Exactly solvable pieces for the mixed-spin (1/2, 2) Heisenberg model on the line graph of the ruby lattice, J = (1, 3/4, 3/4, 1/3)

Spins 1/2 (A sites) and 2 (B sites) sit on the infinite line graph of the ruby lattice (a site on each of its bonds, with two sites joined if those bonds meet). Its 2D cell has twelve sites (A1 to A6, B1 to B6), and B5(−1,0) is B5 shifted by (−1,0) cells. Each cell's 36 bonds form four symmetry classes:
class 1, J₁ = 1: A1–B1, A1–B2, A2–B5(−1,0), A2–B6, A3–B1, A3–B2, A4–B3, A4–B4(0,1), A5–B3(0,−1), A5–B4, A6–B5, A6–B6(1,0) (making squares)
class 2, J₂ = 3/4: A1–B3, A1–B6, A2–B1, A2–B3(−1,0), A3–B4, A3–B5, A4–B2, A4–B6(0,1), A5–B1, A5–B5(0,−1), A6–B2, A6–B4(1,0) (making dodecagons)
class 3, J₃ = 3/4: A1–A2, A1–A4, A2–A5(−1,1), A3–A5, A3–A6, A4–A6(−1,1) (making hexagons)
class 4, J₄ = 1/3: B1–B4, B1–B6, B2–B3, B2–B5, B3–B5, B4–B6 (making triangles)
H = Σ J Sᵢ·Sⱼ counts each bond once, with ħ = 1. Bound the ground-state energy per site, e.

Decimal bounds are rounded outwards (lower ones down, upper ones up). Gaps and percentages come from the printed numbers.

Let cₖ be the mean of ⟨S·S⟩ over class k. The classes have 1, 1, 1/2 and 1/2 bonds per site, so e = c₁ + (3/4)c₂ + (3/8)c₃ + (1/6)c₄. An operator inequality on a small piece, averaged over its symmetry copies, constrains c₁, c₂, c₃ and c₄ in any state. Minimizing e under such constraints gives a lower bound. A piece's sites are numbered as listed, and a sum of spins shares its letter with its quantum number.

Single bonds allow −3/2 ≤ c₁, c₂ ≤ 1 for spins 1/2 and 2, −3/4 ≤ c₃ ≤ 1/4 for spins 1/2 and 1/2 and −6 ≤ c₄ ≤ 4 for spins 2 and 2, so e ≥ −125/32, with the optimum c = (−3/2, −3/2, −3/4, −6).

Stars.
(a) On the four-arm star {A1, A2, A4, B1, B2}, K = S₂+S₃+S₄+S₅ and T = S₁+K give S₁·K = (1/2)T(T+1) − (1/2)K(K+1) − 3/8, with minimum −3 at (K, T) = (5, 9/2) (next −5/2 at (4, 7/2), then −2 at (3, 5/2)). Its bonds 1–4, 1–5 (class 1) and 1–2, 1–3 (class 3) give 2c₁ + 2c₃ ≥ −3, which the last optimum's −9/2 violates.
(b) On the four-arm star {A1, B1, B2, B3, B6}, K = S₂+S₃+S₄+S₅ and T = S₁+K give S₁·K = (1/2)T(T+1) − (1/2)K(K+1) − 3/8, with minimum −9/2 at (K, T) = (8, 15/2) (next −4 at (7, 13/2), then −7/2 at (6, 11/2)). Its bonds 1–2, 1–3 (class 1) and 1–4, 1–5 (class 2) give 2c₁ + 2c₂ ≥ −9/2, which the last optimum's −6 violates.
(c) On the four-arm star {B1, A1, A3, B4, B6}, K = S₂+S₃+S₄+S₅ and T = S₁+K give S₁·K = (1/2)T(T+1) − (1/2)K(K+1) − 3, with minimum −12 at (K, T) = (5, 3) (next −10 at (4, 2), then −8 at (3, 1) and (5, 4)). Its bonds 1–2, 1–3 (class 1) and 1–4, 1–5 (class 4) give 2c₁ + 2c₄ ≥ −12, which the last optimum's −15 violates.
(d) On the six-arm star {A1, A2, A4, B1, B2, B3, B6}, K = S₂+…+S₇ and T = S₁+K give S₁·K = (1/2)T(T+1) − (1/2)K(K+1) − 3/8, with minimum −5 at (K, T) = (9, 17/2) (next −9/2 at (8, 15/2), then −4 at (7, 13/2)). Its bonds 1–4, 1–5 (class 1), 1–6, 1–7 (class 2) and 1–2, 1–3 (class 3) give 2c₁ + 2c₂ + 2c₃ ≥ −5, which the last optimum's −15/2 violates.
By (a), (b), (c) and (d), e = (1/24)(2c₁ + 2c₃) + (11/48)(2c₁ + 2c₂) + (1/12)(2c₁ + 2c₄) + (7/48)(2c₁ + 2c₂ + 2c₃) ≥ −1/8 − 33/32 − 1 − 35/48 = −277/96, now at c = (−5/4, −1, −1/4, −19/4).

Simplices.
(e) On the tetrahedron {A1, A2, B1, B6}, T = S₁+S₂+S₃+S₄ gives S₁·S₂ + S₁·S₃ + S₁·S₄ + S₂·S₃ + S₂·S₄ + S₃·S₄ = (1/2)T(T+1) − 27/4, with minimum −27/4 at T = 0 (next −23/4 at 1, then −15/4 at 2). Its bonds 1–3, 2–4 (class 1), 1–4, 2–3 (class 2), 1–2 (class 3) and 3–4 (class 4) give 2c₁ + 2c₂ + c₃ + c₄ ≥ −27/4, which the last optimum's −19/2 violates.
The new optimum also rests on a piece of an earlier kind.
(f) On the two-arm star {A1, B1, B2}, K = S₂+S₃ and T = S₁+K give S₁·K = (1/2)T(T+1) − (1/2)K(K+1) − 3/8, with minimum −5/2 at (K, T) = (4, 7/2) (next −2 at (3, 5/2), then −3/2 at (2, 3/2)). Its two bonds of class 1 give 2c₁ ≥ −5/2, which the last optimum's −5/2 just meets.
By (f), (a), (b) and (e), e = (1/48)(2c₁) + (5/48)(2c₁ + 2c₃) + (5/24)(2c₁ + 2c₂) + (1/6)(2c₁ + 2c₂ + c₃ + c₄) ≥ −5/96 − 5/16 − 15/16 − 9/8 = −233/96, now at c = (−5/4, −1, −1/4, −2).

Complete multipartite pieces gain nothing, as c = (−5/4, −1, −1/4, −2) still satisfies all 7 inequalities kept for these pieces, which aren't listed here.

Pieces with weighted inner bonds.
(g) On the 5-site piece {A1, B2, A2, B1, B6}, K = S₃+S₄+S₅, L = S₂+K and T = S₁+L give 5S₁·L + S₃·S₄ + S₃·S₅ + S₄·S₅ = (5/2)T(T+1) − (5/2)L(L+1) + (1/2)K(K+1) − 33/4, with minimum −63/4 at (K, L, T) = (3/2, 7/2, 3) and (5/2, 9/2, 4) (next −59/4 at (1/2, 5/2, 2) and (7/2, 11/2, 5)). Its bonds 1–2, 1–4, 3–5 (class 1), 1–5, 3–4 (class 2), 1–3 (class 3) and 4–5 (class 4), counted with their weights, give 11c₁ + 6c₂ + 5c₃ + c₄ ≥ −63/4, which the last optimum's −23 violates.
(h) On the bow tie {A1, B1, B6, B2, B3}, K = S₂+S₃, L = S₄+S₅, M = K+L and T = S₁+M give 6S₁·M + S₄·S₅ + S₂·S₃ = 3T(T+1) − 3M(M+1) + (1/2)L(L+1) + (1/2)K(K+1) − 57/4, with minimum −21 at (K, L, M, T) = (2, 2, 4, 7/2), (2, 3, 5, 9/2) and (3, 3, 6, 11/2) (next −20), up to swapping like groups of sites. Its bonds 1–2, 1–4 (class 1), 1–3, 1–5 (class 2) and 2–3, 4–5 (class 4), counted with their weights, give 12c₁ + 12c₂ + 2c₄ ≥ −21, which the last optimum's −31 violates.
(i) On the 5-site piece {B1, B4, B6, A3, A5}, K = S₁+S₂, L = S₄+S₅, M = S₃+L and T = K+M give 3K·M + 6S₄·S₅ + 4S₁·S₂ = (3/2)T(T+1) − (3/2)M(M+1) + 3L(L+1) + (1/2)K(K+1) − 57/2, with minimum −69/2 at (K, L, M, T) = (2, 0, 2, 0), (2, 1, 3, 1) and (3, 1, 3, 0) (next −67/2 at (1, 0, 2, 1)). Its bonds 1–4, 2–5 (class 1), 1–5, 2–4 (class 2), 4–5 (class 3) and 1–2, 1–3, 2–3 (class 4), counted with their weights, give 6c₁ + 6c₂ + 6c₃ + 10c₄ ≥ −69/2, which the last optimum's −35 violates.
(j) On the 7-site piece {A1, A2, B1, B6, A4, B2, B3}, K = S₂+S₃+S₄, L = S₅+S₆+S₇, M = K+L and T = S₁+M give 5S₁·M + S₅·S₆ + S₅·S₇ + S₆·S₇ + S₂·S₃ + S₂·S₄ + S₃·S₄ = (5/2)T(T+1) − (5/2)M(M+1) + (1/2)L(L+1) + (1/2)K(K+1) − 117/8, with minimum −19 at (K, L, M, T) = (3/2, 3/2, 3, 5/2), (3/2, 5/2, 4, 7/2) and (5/2, 5/2, 5, 9/2) (next −18), up to swapping like groups of sites. Its four class-1, four class-2, two class-3 and two class-4 bonds, counted with their weights, give 12c₁ + 12c₂ + 10c₃ + 2c₄ ≥ −19, which the last optimum's −67/2 violates.
By (g), (h), (i) and (j), e = (1/20)(11c₁ + 6c₂ + 5c₃ + c₄) + (11/432)(12c₁ + 12c₂ + 2c₄) + (1/216)(6c₁ + 6c₂ + 6c₃ + 10c₄) + (7/720)(12c₁ + 12c₂ + 10c₃ + 2c₄) ≥ −63/80 − 77/144 − 23/144 − 133/720 = −5/3, now at c = (−5/4, −1/30, 1/5, −14/5).

Trial states give upper bounds.
Point the spins in a plane, with A1 at 0°, A2 at 40°, A3 at 280°, A4 at 40°, A5 at 240°, A6 at 240°, B1 at 140°, B2 at 140°, B3 at 260°, B4 at 20°, B5 at 20°, B6 at 260°, and turn them by 120° and 240° per cell along the two axes. Then c₁ = cos 140°, c₂ = cos 100°, c₃ = (1/4)cos 40° and c₄ = 4cos 120°, so e ≤ −1.1577.
Put A4, A5, B1, B2, B5 and B6 down and A1, A2, A3, A6, B3 and B4 up in every cell. Then 12 of 12, 4 of 12, 4 of 6 and 4 of 6 bonds are antiparallel, so c = (−1, 1/3, −1/12, −4/3) and e ≤ −289/288 < −1.0034.
On each antiparallel bond of class 1, with i up and j down, now apply exp(−2iθ SˣᵢSʸⱼ), and write s = sin θ, u = cos θ. These gates commute, and a partner of spin S shortens a site's mean spin by u^(2S). Summing 2S over a site's partners gives m = 8 (A1, A2, A3, A4, A5, A6) and 2 (B1, B2, B3, B4, B5, B6). With g = uᵐ⁻¹, a gated bond's ⟨S·S⟩ is multiplied by gᵢgⱼ + s(gᵢ + gⱼ), and any other's by u^(2S) for each partner that its ends don't share:
  c₁ = −u⁸ − su − su⁷
  c₂ = (1/3)u¹⁰
  c₃ = −(1/12)u¹⁶
  c₄ = −(4/3)u⁴
At s = 0.24, c ≈ (−1.21674, 0.24777, −0.05184, −1.18416) and e ≤ −1.2477.
Or isolate the squares {A1, A3, B1, B2}, {A2, A6(−1,0), B6, B5(−1,0)} and {A4, A5(0,1), B3, B4(0,1)}, repeated in every cell. Rotation-averaged ground states make all other bonds vanish. On {A1, A3, B1, B2}, K = S₁+S₂, L = S₃+S₄ and T = K+L give K·L = (1/2)T(T+1) − (1/2)L(L+1) − (1/2)K(K+1), with minimum −5 at (K, L, T) = (1, 4, 3). So e ≤ (−3 × 5)/12 = −5/4 = −1.25.

Each row keeps the pieces above it, except in the last column. Gaps run from the exact fractions above to the −5/4 of the product of pieces, relative to its magnitude.
pieces added | inequalities kept for these pieces (the strongest for each left side) | e ≥ | gap | e ≥ from these and single bonds
single bonds | 8 | −3.9063 | 213% | −3.9063
stars | 27 | −2.8855 | 131% | −2.8855
simplices | 4 | −2.4271 | 94% | −2.6980
complete multipartite pieces | 7 | −2.4271 | 94% | −2.8855
pieces with weighted inner bonds | 298 | −1.6667 | 33% | −1.6667
The last column also rests on:
  c₁ + c₂ + c₃ ≥ −11/4, from equal weights on the triangle {A1, A2, B6}
  2c₁ + 2c₂ ≥ −5, from equal weights on the square {A1, A2, B1, B6} (opposite corners first)
  4c₁ ≥ −5, from equal weights on the square {A1, A3, B1, B2} (opposite corners first)
  c₁ + c₂ + 3c₄ ≥ −10, from equal weights on the braced square {B1, B6, A1, B4}
  for simplices, e = (11/24)c₁ + (5/24)c₂ + (5/24)(c₁ + c₂ + c₃) + (1/6)(2c₁ + 2c₂ + c₃ + c₄) ≥ −11/16 − 5/16 − 55/96 − 9/8 = −259/96
  for complete multipartite pieces, e = (3/8)c₃ + (25/72)(2c₁ + 2c₂) + (1/16)(4c₁) + (1/18)(c₁ + c₂ + 3c₄) ≥ −9/32 − 125/72 − 5/16 − 5/9 = −277/96
Of the inequalities kept in all rows together, 322 aren't printed above, as no bound in the table needs them.

So −1.6667 ≤ e ≤ −1.2500. The product of pieces, with c = (−5/4, 0, 0, 0), leaves slack 2 in (g), 6 in (h), 27 in (i) and 4 in (j). Multiplied by 1/20, 11/432, 1/216 and 7/720, that is 24%, 37%, 30% and 9% of the gap of 5/12. With e ≤ −5/4, single bonds and the lettered inequalities force −1.250 ≤ c₁ ≤ 0.306; c₂ ≤ 0.799; c₄ ≥ −3.202.

Varying J₂ alone also uses:
  2c₂ ≥ −5/2, from equal weights on the two-arm star {A1, B3, B6}
  10c₁ + c₂ + 5c₃ ≥ −51/4, from weights 5 (1–2, 1–3, 1–4) and 1 (3–4) on the tailed triangle {A1, B2, A2, B1}
  6c₁ + 8c₄ ≥ −30, from weights 3 (1–2, 1–3, 1–4, 1–5) and 2 (4–5) on the 5-site piece {B1, A1, A3, B4, B6}
The bound is then a broken line:
J₂ | optimal c | e ≥
0 to 3/40 | (−5/4, 1, −1/4, −45/16) | −29/16 + J₂
3/40 to 31/200 | (−5/4, 19/64, −7/64, −45/16) | −901/512 + (19/64)J₂
31/200 to 7/16 | (−5/4, 23/113, −41/452, −1251/452) | −6311/3616 + (23/113)J₂
7/16 to 1 | (−5/4, −1/30, 1/5, −14/5) | −197/120 − (1/30)J₂
1 to 2 | (−1/30, −5/4, 1/5, −14/5) | −17/40 − (5/4)J₂